How much frustration a ferromagnet on the triakis triangular lattice with centred triangles survives, J = (J₁, −1, −1, −1)

Spins 1/2 sit on the infinite triakis triangular lattice with centred triangles. Its 2D cell has nine sites (A, B1, B2, C1 to C6), and A(1,0) is A shifted by (1,0) cells. Each cell's 27 bonds form four symmetry classes:
class 1, J₁ > 0: A–A(1,0), A–A(0,1), A–A(1,−1) (making a connected net)
class 2, J₂ = −1: A–B1, A–B1(−1,0), A–B1(0,−1), A–B2, A–B2(0,−1), A–B2(1,−1) (making a connected net)
class 3, J₃ = −1: A–C1, A–C1(1,−1), A–C2, A–C2(0,−1), A–C3, A–C3(0,−1), A–C4(−1,0), A–C4(0,−1), A–C5, A–C5(−1,0), A–C6, A–C6(1,0) (spokes, making a connected net)
class 4, J₄ = −1: B1–C2, B1–C4, B1–C5, B2–C1, B2–C3, B2–C6(0,1) (spokes, making three-arm stars)
H = Σ J Sᵢ·Sⱼ counts each bond once, with ħ = 1. Bound J₁*, the largest J₁ at which the fully polarized state is a ground state.

Bounds are rounded outwards (lower ones down, upper ones up). Gaps come from the printed bounds.

Let p₁, p₂, p₃, p₄ average the singlet projector Π = 1/4 − S·S by class. A cell's energy exceeds the polarized state's by −3J₁p₁ + 6p₂ + 12p₃ + 6p₄. Three spins obey aΠ₁₂ + bΠ₂₃ ≥ Π₁₃/(1/a + 1/b) for a, b > 0, like conductances in series. The path A–C6(1,0)–A(1,0) spans a class-1 bond. Sharing each ferromagnetic coupling among that path's symmetry copies gives 2 to each of its two class-3 bonds. So J₁* ≥ 1/(2 × 1/2) = 1.

To test magnons of long wavelength, tilt the spins by small angles proportional to u = 0, 3, 6, 5, 4, 5, 4, 1, −1 on A, B1, B2, C1, C2, C3, C4, C5, C6, growing by 0 and 9 per cell along the axes. A bond's Π is then proportional to (Δu)², and by class Σ(Δu)² is 2 × 9² = 162, 4 × 3² + 2 × 6² = 108, 4 × 1² + 4 × 4² + 4 × 5² = 168 and 4 × 1² + 2 × 2² = 12. So J₁* ≤ (108 + 168 + 12)/162 = 16/9 < 1.778.

A search for compact bound states of two, three or four magnons found none that beats one magnon.

Spread the coefficients of −3J₁p₁ + 6p₂ + 12p₃ + 6p₄ over a cluster to make an operator W, perhaps with added terms whose weights cancel over equivalent places. If W ≥ 0, then summing its symmetry copies shows that no state lies below the polarized one, so J₁* ≥ J₁. Here is one of 12 clusters tried with tuned weights, the best trade-off of bound and simplicity in its size range:
I, B1 with five of its six neighbours: B1, A, A(1,0), A(0,1), C2, C5
The table has the best J₁ at which a search by Newton's method certified each, to 0.001, with the number of free weights in brackets.
cluster | sites | equal weights | tuned weights | added pair terms | added four-site terms | gap relative to 1.778 | seconds
I | 6 | 1.333 | 1.777 (3) | none free | 1.777 (9) | 0.056% | 0.2

At J₁ = 1.77, number the sites of I from 1 to 6 and share out these weights evenly:
Π, class 1, total −5.31: −4.21 over 2–3, 2–4; −1.1 over 3–4
Π, class 2, total 6: 1.3 over 1–2; 4.7 over 1–3, 1–4
Π, class 3, total 12: 6 over 2–5, 2–6; 6 over 3–6, 4–5
Π, class 4, total 6: 6 over 1–5, 1–6
Interval Cholesky factorization proves W ≥ 0.00073 outside the polarized multiplet, where it vanishes, so J₁* ≥ 1.77. The table's 1.777 comes from a separate certificate at that J₁, with the weights tuned to seven decimals.

The best lower bound is the table's entry for I with tuned weights, whose certificate isn't printed. So 1.777 ≤ J₁* ≤ 1.778. The two sides are only 0.001 apart.